Error bounds on the occupation of 6π in NaSe

NaSe has a bond of 2.61 Å, with z pointing from Na to Se. Ĥ is the Coulomb Hamiltonian of 7 electrons (38 more are frozen) in 9 orbitals: 10σ² 11σ² 5π³ of Hartree–Fock (ROHF) in cc-pVTZ, and the 5 virtual combinations with the largest summed exchange integrals with them. Its rounded integrals define a finite-basis problem, not the continuum one. Energies are in mEh, with totals counted from E(ROHF) = −2561.777 Eh. The spin-averaged Fock levels are 10σ −748 (90% on Se), 11σ −291 (93% on Se), 5π −273/−128, 6π 961/970, 12σ 962 and 2δ 998/999. Percentages are uncertified weights of orbitals on atoms and, below, of vectors in excitations i → a of the ROHF determinant (only the largest are listed).

ψ is the lowest of 1512 ²B₂ states (in C₂v), and A is the occupation of 6π, the number of electrons in that shell. Operators are projected on these states. Enclose ⟨A⟩ in ψ from the means E, a and standard deviations σ, Δ of Ĥ, A in trial states φ: configuration interaction with at most a given number of unpaired electrons, the seniority. A sharp floor under the second level may be used. Bounds are rounded outwards. Widths are taken from the printed bounds; other table entries, intermediate steps and diagnostics use unrounded values.

As an exception, ratios quoted in the text come from the printed numbers. Bounds on sin θ are rounded up, and the worst-case cos θ down.

The one-electron matrix of A has the rounded eigenvalues 0 (×7), 1 (×2). Filling the unrounded ones from either end with 4 up spins and 3 down spins gives A₋ = 0 ≤ A ≤ A₊ = 4. The determinant is an eigenstate of A, with Δ = 0, and its σ² = 355² is 18% 11σ 5π → 6π 2δ, 17% 11σ 5π → 6π 12σ and 14% 5π² → 2δ². The second ²B₂ level (80% 5π → 6π), rounded down, is β = 770. A verified Cholesky factorization of Ĥ − β plus a rank-one term proves that only ψ lies below it (this step needs the whole matrix, and is not timed below).

Write ψ = φ cos θ + χ sin θ, with χ ⊥ φ. Any admixture of levels above β adds to the spread of φ's energy, so (Temple, Eckart) tan θ ≤ σ/(β − E), which for seniority 1 is 283.0/(770 + 19.1): at worst, sin θ = 0.3376 and cos θ = 0.9412. If B ⪰ 0 has mean b in φ, Cauchy–Schwarz gives ⟨B⟩ ≥ ⟨ψ|B|φ⟩²/b ≥ (b cos θ − Δ sin θ)²/b for a positive bracket (Weinhold). Here a = 0.008 and Δ = 0.1253. For B = A the bracket is 0.008×0.9412 − 0.1253×0.3376 = −0.035, which adds nothing to A₋. For B = 4 − A the bracket is 3.992×0.9412 − 0.1253×0.3376 = 3.715, so ⟨A⟩ ≤ 4 − 3.715²/3.992 ≈ 0.55.

The same steps for each trial state, with the milliseconds taken to find it, give:
φ | dimension | ms | E | σ | a | Δ | sin θ ≤ | lower | upper
ROHF | 1 | <0.1 | 0.0 | 355 | 0.000 | 0 | 0.419 | A₋ | 0.71
seniority 1 | 112 | 1 | −19.1 | 283 | 0.008 | 0.125 | 0.338 | A₋ | 0.55
seniority 3 | 772 | 63 | −48.3 | 151 | 0.015 | 0.157 | 0.182 | A₋ | 0.21
seniority 5 | 1372 | 350 | −59.3 | 26.6 | 0.020 | 0.168 | 0.0322 | 0.010 | 0.035

The width at seniority 5 is 127% of 0.0197, the distance from ROHF's 0 to the uncertified true 0.0197.

Diagonalization (uncertified) gives E₀ = −59.49 and ⟨A⟩ = 0.0197, and locates the slack. For some of the trial states, the table compares the bound on sin θ that an exact E₀ would allow with the true value, and then shows what the error χ is made of and how much it changes ⟨A⟩:
φ | E − E₀ | Eckart's √((E − E₀)/(β − E₀)) | true sin θ | χ | unsigned cosine of χ and (A − a)φ | linear term, sin 2θ ⟨χ, Aφ⟩ | ⟨A⟩ − a
seniority 1 | 40 | 0.23 | 0.14 | 80% doubles | 0.023 | −0.00081 | 0.012
seniority 3 | 11 | 0.12 | 0.074 | 97% doubles | 0.042 | −0.00097 | 0.0045
seniority 5 | 0.20 | 0.016 | 0.0078 | 98% triples | 0.031 | 8.0×10⁻⁵ | 0.00014

At seniority 3, the bound on sin θ is 2.5 times the truth: it allows for an error only 829 above E₀, while the root-mean-square excitation is 2040.

With seniority 5's sin θ ≤ 0.0322, other observables are bounded too:
observable | range | ROHF | a | Δ | lower | upper
number of promoted electrons, the total occupation of the orbitals that ROHF leaves empty | [0, 7] | 0 | 0.048 | 0.295 | 0.031 | 0.075
dipole moment μ_z, Σqz over all charges q, about the centre of nuclear charge (in D) | [−27.3, 7] | −9.17 | −9.20 | 4.84 | −9.53 | −8.87

Varying Na–Se, with new orbitals, seniority 5 gives:
Na–Se | β − E | σ | sin θ ≤ | range | a | Δ | lower | upper
2.30 Å | 834 | 27.2 | 0.0326 | [0, 4] | 0.020 | 0.170 | 0.010 | 0.036
2.61 Å | 829 | 26.6 | 0.0322 | [0, 4] | 0.020 | 0.168 | 0.010 | 0.035
3.10 Å | 827 | 26.3 | 0.0318 | [0, 4] | 0.019 | 0.164 | 0.009 | 0.034
3.50 Å | 829 | 26.1 | 0.0315 | [0, 4] | 0.018 | 0.162 | 0.009 | 0.033
4.20 Å | 834 | 26.0 | 0.0312 | [0, 4] | 0.018 | 0.160 | 0.009 | 0.032